Zero-range trimers of two identical ¹⁶⁸Er bosons and one ¹⁶¹Dy atom

Two identical ¹⁶⁸Er bosons and one ¹⁶¹Dy atom are at rest in the continuum, with orbital angular momentum L = 0. Units are such that ħ²/2m = 23/24 and 1. The ¹⁶⁸Er–¹⁶¹Dy pairs alone have zero-range s-wave forces, which act only while the third particle's wave number q is below Λ = 1. The scattering length is a = −30, −200, −3000, ∞, 5000, 300 or 40. Enclose the trimers' energies E = −B.

Bounds and ranges are rounded outwards (lower ends down, upper ends up), with λ rounded up. Percentage excesses come from the printed bounds.

Counting levels. Below the dimer threshold, the number of levels under −B equals the number of eigenvalues above 1 of the Skorniakov–Ter-Martirosian kernel K(q, q′) on 0 < q < Λ (Birman–Schwinger). With k = ħ²/2m, a pair ij and its spectator l have kinetic energy κp² + νq², where κ = kᵢ + kⱼ and ν = kₗ + kᵢkⱼ/κ, and d(q) is the pair's inverse scattering amplitude. Passing a particle k from a pair κ to a pair κ′ contributes w/(π sin φ) times the Legendre function Q₀(z) = artanh(1/z), where sin φ = k/√(κκ′) and w counts the exchanges:
¹⁶⁸Er–¹⁶¹Dy has κ = 47/24 and ν ≈ 1.448, so d(q) = √(0.7392q² + (24/47)B) − 1/a;
w = 1 and sin φ ≈ 0.5106 give K ≈ 0.6234 Q₀[((47/24)q² + (47/24)q′² + B)/(2qq′)]/√(d(q) d(q′)).
These decimals are rounded, and everything is calculated from the unrounded κ, ν and sin φ.

Scale invariance. At B = 1/a = 0 and without the cut-off, K multiplies q^(is − 1/2) by 2w sinh(φs)/[s sin 2φ cosh(πs/2)]. At s = 0 and φ ≈ 0.53593 this becomes 2wφ/sin 2φ, which is at most λ = 1.221. It falls to 1 at s₀ ∈ [0.42501, 0.42502], so when every a is infinite there is an Efimov tower, with energy ratios tending to exp(2π/s₀) ≈ 2.6×10⁶. Since Q₀ is positive and falls as B grows, Schur's test rules out levels below −B if d(q) ≥ λq√(ν/κ) for all q < Λ. Take a = ∞. The worst q is Λ, so B ≤ κ(λΛ√(ν/κ) + 1/a)² − νΛ² ≤ 0.711.

Sharper tests. A trace of K² or K⁴ below 1 also excludes levels. For two-sided bounds, K is interpolated at n Gauss points on each of about 12 panels (more at shallower depths). Analyticity bounds the error in the Hilbert–Schmidt norm by a δ ∝ 3⁻ⁿ, and no eigenvalue moves by more. For the lowest level:
test | B ≥ | B ≤ | its excess over the best lower bound | time
Schur's test | – | 0.711 | 4.6×10⁶% | <0.01 s
tr K² < 1 | – | 0.000456 | 2820% | 0.04 s
tr K⁴ < 1 | – | 4.26×10⁻⁵ | 173% | 0.06 s
n = 7, δ ≈ 0.21 | – | 0.00572 | 36528% | 0.05 s
n = 10, δ ≈ 0.0076 | 7.0×10⁻⁶ | 2.3×10⁻⁵ | 47% | 0.1 s
n = 14, δ ≈ 9.4×10⁻⁵ | 1.554×10⁻⁵ | 1.570×10⁻⁵ | 0.54% | 0.1 s
n = 19, δ ≈ 3.9×10⁻⁷ | 1.56163×10⁻⁵ | 1.56173×10⁻⁵ | 0.0064% | 0.2 s
At that level K's largest eigenvalues in size are about 1.000, 0.612, 0.331, 0.174 and 0.091; all but the 1 are slack in the traces. As the depth below threshold shrinks, the three highest eigenvalues rise (uncertified; the trace runs over all, unrounded):
depth | first | second | third | tr K²
0.002 | 0.8042 | 0.3265 | 0.1202 | 0.7701
0.0002 | 0.9185 | 0.4740 | 0.2174 | 1.128
2×10⁻⁵ | 0.9936 | 0.5996 | 0.3202 | 1.487
2×10⁻⁶ | 1.045 | 0.7022 | 0.4193 | 1.846
2×10⁻⁷ | 1.081 | 0.7848 | 0.5103 | 2.206
2×10⁻⁹ | 1.127 | 0.9048 | 0.6626 | 2.925
2×10⁻¹¹ | 1.153 | 0.9838 | 0.7783 | 3.643

The spectrum, with n = 19 (14 for the last column) and up to five levels. Depths are measured from the threshold.
a | threshold B | depths of the levels | any other is shallower than
−30 | 0 | none found | 1×10⁻¹¹
−200 | 0 | none found | 1×10⁻¹¹
−3000 | 0 | [8.412×10⁻⁶, 8.414×10⁻⁶] | 1×10⁻¹¹
∞ | 0 | [1.561×10⁻⁵, 1.562×10⁻⁵] | 1×10⁻¹¹
5000 | 7.833×10⁻⁸ | [2.050×10⁻⁵, 2.051×10⁻⁵]; [1.314×10⁻⁸, 1.315×10⁻⁸] | 1×10⁻¹¹
300 | 2.176×10⁻⁵ | [0.0001264, 0.0001265] | 2×10⁻⁹
40 | 0.001224 | [0.001541, 0.001542] | 1×10⁻⁷
At a = −3000 the trimer is Borromean, as no pair binds.